The saturation field of the spin-1 XXZ comb with biquadratic exchange

Each cell n ∈ ℤ has spins aₙ and bₙ of length 1 (ħ = 1), and

H = H₀ − h Sᶻ_total, with H₀ = Σₙ [aˣₙaˣₙ₊₁ + aʸₙaʸₙ₊₁ + 0.25 aᶻₙaᶻₙ₊₁ − 2 (aˣₙbˣₙ + aʸₙbʸₙ) − 0.5 aᶻₙbᶻₙ − (aₙ·aₙ₊₁)²].

Bracket h_sat, the least h at which the polarized state is a ground state.

Bounds and percentage ranges are rounded outwards (lower ends down, upper ends up), but values after ≈ are rounded to the nearest. Excesses come from the printed numbers.

The polarized state has ⟨H₀⟩ = 0.25 × 1 − 0.5 × 1 − 1 = −1.25 per cell. A magnon (one spin lowered by a step) of momentum k costs an eigenvalue of h + T, where the Hermitian matrix T has

T_aa = 2 cos k, T_bb = 0.5, T_ab = −2.

With u = cos k, det(h + T) = h² + 2uh + 0.5h + u − 4. This is h² + 2.5h − 3 at k = 0 and h² − 1.5h − 5 at k = π. Over all k, the largest root in h occurs at k = π. Below it a magnon lowers the energy, so h_sat ≥ h₁ = (3 + √89)/4 ≈ 3.10850.

N magnons that change H₀ by E prove h_sat ≥ −E/N. A site named twice is lowered twice. On Bloch sums of the magnon pairs a₁a₁, a₁b₁, a₁a₂ and a₁a₃ with momentum 0, H₀ changes by [[−4, −2, 4, 0], [−2, 0, 0, 0], [4, 0, −0.75, 2], [0, 0, 2, 0]], with lowest level at most −7.2446, so h_sat ≥ 3.6223, above h₁. Each row below limits the span from the first magnon to the last, in sites ordered a₁, b₁, a₂, …, which cramps the larger N.

N | greatest span | states | momentum | mean span | h_sat ≥ | above h₁?
2 | 48 | 98 | 0 | 1.1 | 3.9388 | yes
3 | 24 | 648 | π | 6.9 | 3.7037 | yes
4 | 12 | 860 | 0 | 7.7 | 3.7880 | yes
5 | 8 | 756 | π | 6.5 | 3.2217 | yes
6 | 6 | 432 | 0 | 5.3 | 2.3963 | no

The two magnons favour a₁a₁ (48%), a₁a₂ (31%) and a₁b₁ (5.7%), with the rest spread over other configurations.

From above, H is the sum of the translates of

K = aˣ₁aˣ₂ + aʸ₁aʸ₂ + (1/4) aᶻ₁aᶻ₂ − 2 (aˣ₁bˣ₁ + aʸ₁bʸ₁) − (1/2) aᶻ₁bᶻ₁ − (a₁·a₂)² − h[(1/2) (aᶻ₁ + aᶻ₂) + bᶻ₁],

whose polarized state lies below all its states with 1, 2, 3 and 4 magnons beyond h ≈ 3.174, 4.7294, 2.750 and 1.726 respectively (no larger number needs more than the highest of these), so h_sat ≤ 4.730. Longer runs of sites, and added terms that cancel between translates, give these upper bounds:

best cluster tried of each length | equal shares | best terms added | excess over 3.9388 | time
a₁b₁a₂ | 4.730 | 4.726 | 20% | 0.07 s
a₁…b₂ | 4.671 | 4.671 | 19% | 0.1 s
a₁…a₃ | 4.747 | 4.230 | 7.4% | 0.3 s
a₁…b₃ | 4.732 | 4.193 | 6.5% | 1 s

So 3.9388 ≤ h_sat ≤ 4.193, which exceeds h₁ by 26.7 to 34.9%. The lower bound comes from the row with N = 2 and greatest span 48, and the upper from the row a₁…b₃, by separate certificates that are not printed.

With coupling g on (aₙ·aₙ₊₁)², and 2, 3 and 4 magnons kept within spans of only 32, 16 and 10 sites, which can understate or hide their binding:

g | h₁ | reached at | from 2 to 4 magnons | best upper bound on a₁…b₃
−0.25 | (3 + √89)/4 ≈ 3.1085 | k = π | not needed | 3.1085
−0.5 | (3 + √89)/4 ≈ 3.1085 | k = π | 3.1870 (N = 2) | 3.3219
−1.5 | (3 + √89)/4 ≈ 3.1085 | k = π | 4.9771 (N = 2) | 5.2397
−2 | (3 + √89)/4 ≈ 3.1085 | k = π | 6.1156 (N = 2) | 6.3724
−3 | (3 + √89)/4 ≈ 3.1085 | k = π | 8.5023 (N = 2) | 8.7461